Density-matrix bounds for H₂SiCH as it twists about Si–C, (5e, 5o)

The model geometry is planar Cs, with these bond lengths in Å: Si–C 1.77; C–H1 1.10; Si–H2 1.51; Si–H3 1.49. Angles: H2–Si–C 135°, H3–Si–C 117°, H1–C–Si 116°. Dihedral: H2–Si–C–H1 0°. From there the two halves turn rigidly about Si–C, until the dihedral H1–C–Si–H2 is θ = 0°, 20°, 40°, 55°, 70°, 80° and 90°. At each point H is the Coulomb Hamiltonian of 5 electrons in the 5 natural orbitals of a doublet CASSCF/cc-pVDZ solution, with 9 inner orbitals kept full. This finite model is defined by its integrals in double precision, and its lower bounds say nothing about the continuum.

Orbitals at 0° (main atomic weights):
1: σ(Si–C); C 2p 36%, Si 3p 26%, C 2s 22%
2: π(Si–C); C 2p 55%, Si 3p 44%
3: on C; C 2p 76%, C 2s 18%
4: π*(Si–C); Si 3p 54%, C 2p 45%
5: σ*(Si–C); Si 3s 31%, C 2p 26%, Si 3p 22%

E(θ) is H's lowest doublet eigenvalue, in millihartree (mEh) from −328.389 hartree. The correlation energy will mean its depth below Φ, the high-spin determinant of these orbitals with most weight in that state. How do the lower bounds hold up along this path, and what do they prove about its shape?

Energy bounds are rounded outwards (lower ones down, upper ones up). The gaps and percentages that follow come from the printed numbers.

⟨H⟩ is linear in the one- and two-electron density matrices (the moments), so its minimum under conditions that every state obeys is a lower bound, here certified in interval arithmetic. The minimizing moments are called the optimum. With annihilators a, occupations n = a†a and their total N, ⟨B†B⟩ ≥ 0 for any linear combination B of monomials aa (D), a†a† (Q) or a†a (G). For aaa (T1) or a†aa (T2), the three-electron terms cancel in ⟨B†B + BB†⟩ ≥ 0. With S_z = S = 1/2, the sum rules are ⟨X(N↑ − 3)⟩ = ⟨X(N↓ − 2)⟩ = ⟨XS₊⟩ = 0 for X = 1 or a†a.

Full CI gives the trial state Ψ, which is numerically exact, so the gaps below are the lower bounds' own slack.
θ | natural occupations | weight of Φ | correlation energy | E ≤
0° | 1.97 1.87 1.00 0.13 0.03 | 0.91 | 61.7 | −61.240
20° | 1.97 1.87 1.00 0.13 0.03 | 0.91 | 61.8 | −60.188
40° | 1.97 1.86 1.00 0.14 0.03 | 0.91 | 62.4 | −56.966
55° | 1.97 1.85 1.00 0.14 0.03 | 0.91 | 63.2 | −53.389
70° | 1.97 1.84 1.00 0.16 0.03 | 0.90 | 64.6 | −49.725
80° | 1.97 1.83 1.00 0.16 0.03 | 0.89 | 65.6 | −48.011
90° | 1.97 1.83 1.00 0.17 0.03 | 0.89 | 66.2 | −47.503

Lower bounds, with each gap as a share of the correlation energy:
θ | DQ | DQG | DQG+T1 | DQG+T1+T2
0° | −168.1 (173%) | −64.02 (4.5%) | −61.850 (0.99%) | −61.328 (0.14%)
20° | −167.2 (173%) | −62.96 (4.5%) | −60.803 (1.0%) | −60.271 (0.13%)
40° | −163.8 (171%) | −59.78 (4.5%) | −57.581 (0.99%) | −57.041 (0.12%)
55° | −159.4 (168%) | −56.28 (4.6%) | −53.999 (0.97%) | −53.462 (0.12%)
70° | −153.9 (161%) | −52.69 (4.6%) | −50.322 (0.92%) | −49.793 (0.11%)
80° | −150.5 (156%) | −51.00 (4.6%) | −48.588 (0.88%) | −48.072 (0.093%)
90° | −148.6 (153%) | −50.50 (4.5%) | −48.053 (0.83%) | −47.557 (0.082%)
mean seconds | 0.2 | 0.3 | 0.6 | 2.8

Next is the DQG optimum, uncertified. An eigenvalue is the least value of a condition's mean square over B with coefficients of norm 1 (– if above −10⁻⁵).
θ | DQG gap | largest difference from Ψ's occupations | T1 eigenvalue | T2 eigenvalue | gap closed by T1
0° | 2.78 | 0.011 | −0.0043 | −0.0060 | 78%
20° | 2.772 | 0.010 | −0.0040 | −0.0058 | 78%
40° | 2.814 | 0.010 | −0.0042 | −0.0062 | 78%
55° | 2.891 | 0.0098 | −0.0044 | −0.0065 | 79%
70° | 2.965 | 0.0096 | −0.0046 | −0.0068 | 80%
80° | 2.989 | 0.0098 | −0.0047 | −0.0071 | 81%
90° | 2.997 | 0.010 | −0.0047 | −0.0071 | 82%

At 0°, Ψ has the leading weights |22100⟩ 0.907, |20120⟩ 0.044, |21110⟩ 0.024 (digits are occupations of that point's natural orbitals, in order). The DQG optimum violates T2, for example on orbitals 1 [σ(Si–C)], 2 [π(Si–C)], 3 [on C], 4 [π*(Si–C)] and 5 [σ*(Si–C)]. Take B₁ = a†₄↓a₃↑a₁↑, B₂ = a†₁↓a₄↑a₁↑ and B₃ = a†₂↓a₅↑a₁↑ (braces are anticommutators).
rounded mean of | Ψ | DQG
{B₁†, B₁} = n₁↑n₃↑(1−n₄↓) + (1−n₁↑)(1−n₃↑)n₄↓ = n₄↓ + n₁↑n₃↑ − n₁↑n₄↓ − n₃↑n₄↓ | 0.9178 | 0.9125
{B₂†, B₂} = n₁↑(1−n₁↓)n₄↑ + (1−n₁↑)n₁↓(1−n₄↑) | 0.0102 | 0.0112
{B₃†, B₃} = n₁↑(1−n₂↓)n₅↑ + (1−n₁↑)n₂↓(1−n₅↑) | 0.0017 | 0.0009
{B₁†, B₂} = [n₁↑ + (1−n₁↑)]a†₁↓a†₃↑a₄↓a₄↑ = a†₁↓a†₃↑a₄↓a₄↑ | −0.0107 | −0.0227
{B₁†, B₃} = −[n₁↑ + (1−n₁↑)]a†₂↓a†₃↑a₅↑a₄↓ = −a†₂↓a†₃↑a₅↑a₄↓ | −0.0236 | −0.0301
{B₂†, B₃} = −[n₁↑ + (1−n₁↑)]a†₂↓a†₄↑a₅↑a₁↓ = −a†₂↓a†₄↑a₅↑a₁↓ | −0.0028 | −0.0035
For B = B₁ + 5B₂ + 15B₃, the last column gives ⟨B†B + BB†⟩ = 0.9125 + 25×0.0112 + 225×0.0009 − 10×0.0227 − 30×0.0301 − 150×0.0035 = −0.2600, against 0.3203 in Ψ. Alone, this 3×3 block gives E ≥ −63.98, closing 1.4% of the gap.

That optimum also violates T1, for example on orbitals 1 [σ(Si–C)], 3 [on C] and 5 [σ*(Si–C)]. Take B₁ = a₅↓a₅↑a₃↑ and B₂ = a₅↑a₃↓a₁↑.
rounded mean of | Ψ | DQG
{B₁†, B₁} = n₃↑n₅↑n₅↓ + (1−n₃↑)(1−n₅↑)(1−n₅↓) = 1 − n₃↑ − n₅↑ − n₅↓ + n₃↑n₅↑ + n₃↑n₅↓ + n₅↑n₅↓ | 0.0227 | 0.0260
{B₂†, B₂} = n₁↑n₃↓n₅↑ + (1−n₁↑)(1−n₃↓)(1−n₅↑) | 0.0021 | 0.0008
{B₁†, B₂} = −[n₅↑ + (1−n₅↑)]a†₃↑a†₅↓a₃↓a₁↑ = −a†₃↑a†₅↓a₃↓a₁↑ | −0.0061 | −0.0075
In the last column the cross term's size exceeds the Cauchy–Schwarz limit √(0.0260×0.0008) = 0.0046. For B = B₁ + 3B₂, ⟨B†B + BB†⟩ = 0.0260 + 9×0.0008 − 6×0.0075 = −0.0118, against 0.0050 in Ψ. Alone, this 2×2 block gives E ≥ −63.99, closing 1.1% of the gap.

At 90°, where the DQG gap is largest in mEh, Ψ has the leading weights |22100⟩ 0.887, |20120⟩ 0.063, |21110⟩ 0.028. The DQG optimum violates T1, for example on orbitals 1 [σ(Si–C)], 3 [C 2p] and 5 [σ*(Si–C)]. Take B₁ = a₅↓a₅↑a₃↑ and B₂ = a₅↑a₃↓a₁↑.
rounded mean of | Ψ | DQG
{B₁†, B₁} = n₃↑n₅↑n₅↓ + (1−n₃↑)(1−n₅↑)(1−n₅↓) = 1 − n₃↑ − n₅↑ − n₅↓ + n₃↑n₅↑ + n₃↑n₅↓ + n₅↑n₅↓ | 0.0255 | 0.0286
{B₂†, B₂} = n₁↑n₃↓n₅↑ + (1−n₁↑)(1−n₃↓)(1−n₅↑) | 0.0034 | 0.0014
{B₁†, B₂} = −[n₅↑ + (1−n₅↑)]a†₃↑a†₅↓a₃↓a₁↑ = −a†₃↑a†₅↓a₃↓a₁↑ | 0.0077 | 0.0101
In the last column the cross term's size exceeds the Cauchy–Schwarz limit √(0.0286×0.0014) = 0.0063. For B = B₁ − 2B₂, ⟨B†B + BB†⟩ = 0.0286 + 4×0.0014 − 4×0.0101 = −0.0062, against 0.0083 in Ψ. Alone, this 2×2 block gives E ≥ −50.41, closing 3.0% of the gap.

That optimum also violates T2, for example on orbitals 1 [σ(Si–C)], 3 [C 2p] and 5 [σ*(Si–C)]. Take B₁ = a†₃↑a₁↓a₁↑ and B₂ = a†₃↓a₅↓a₁↓.
rounded mean of | Ψ | DQG
{B₁†, B₁} = n₁↑n₁↓(1−n₃↑) + (1−n₁↑)(1−n₁↓)n₃↑ = n₃↑ + n₁↑n₁↓ − n₁↑n₃↑ − n₁↓n₃↑ | 0.0257 | 0.0276
{B₂†, B₂} = n₁↓(1−n₃↓)n₅↓ + (1−n₁↓)n₃↓(1−n₅↓) | 0.0033 | 0.0017
{B₁†, B₂} = −[n₁↓ + (1−n₁↓)]a†₁↑a†₃↓a₅↓a₃↑ = −a†₁↑a†₃↓a₅↓a₃↑ | 0.0077 | 0.0101
In the last column the cross term's size exceeds the Cauchy–Schwarz limit √(0.0276×0.0017) = 0.0068. For B = B₁ − 2B₂, ⟨B†B + BB†⟩ = 0.0276 + 4×0.0017 − 4×0.0101 = −0.0060, against 0.0081 in Ψ. Alone, this 2×2 block gives E ≥ −50.41, closing 3.0% of the gap.

One point's lower bound and another's upper bound enclose E(90°) − E(0°), which the trial energies put at 13.737.
conditions | at least | at most | width over that
DQG | −50.50 − (−61.240) = 10.74 | −47.503 − (−64.02) = 16.517 | 42%
DQG+T1 | −48.053 − (−61.240) = 13.187 | −47.503 − (−61.850) = 14.347 | 8.4%
DQG+T1+T2 | −47.557 − (−61.240) = 13.683 | −47.503 − (−61.328) = 13.825 | 1.0%
DQG+T1 proves that 0° is the lowest of these points in this orbital space, whereas DQG cannot rule out 20°.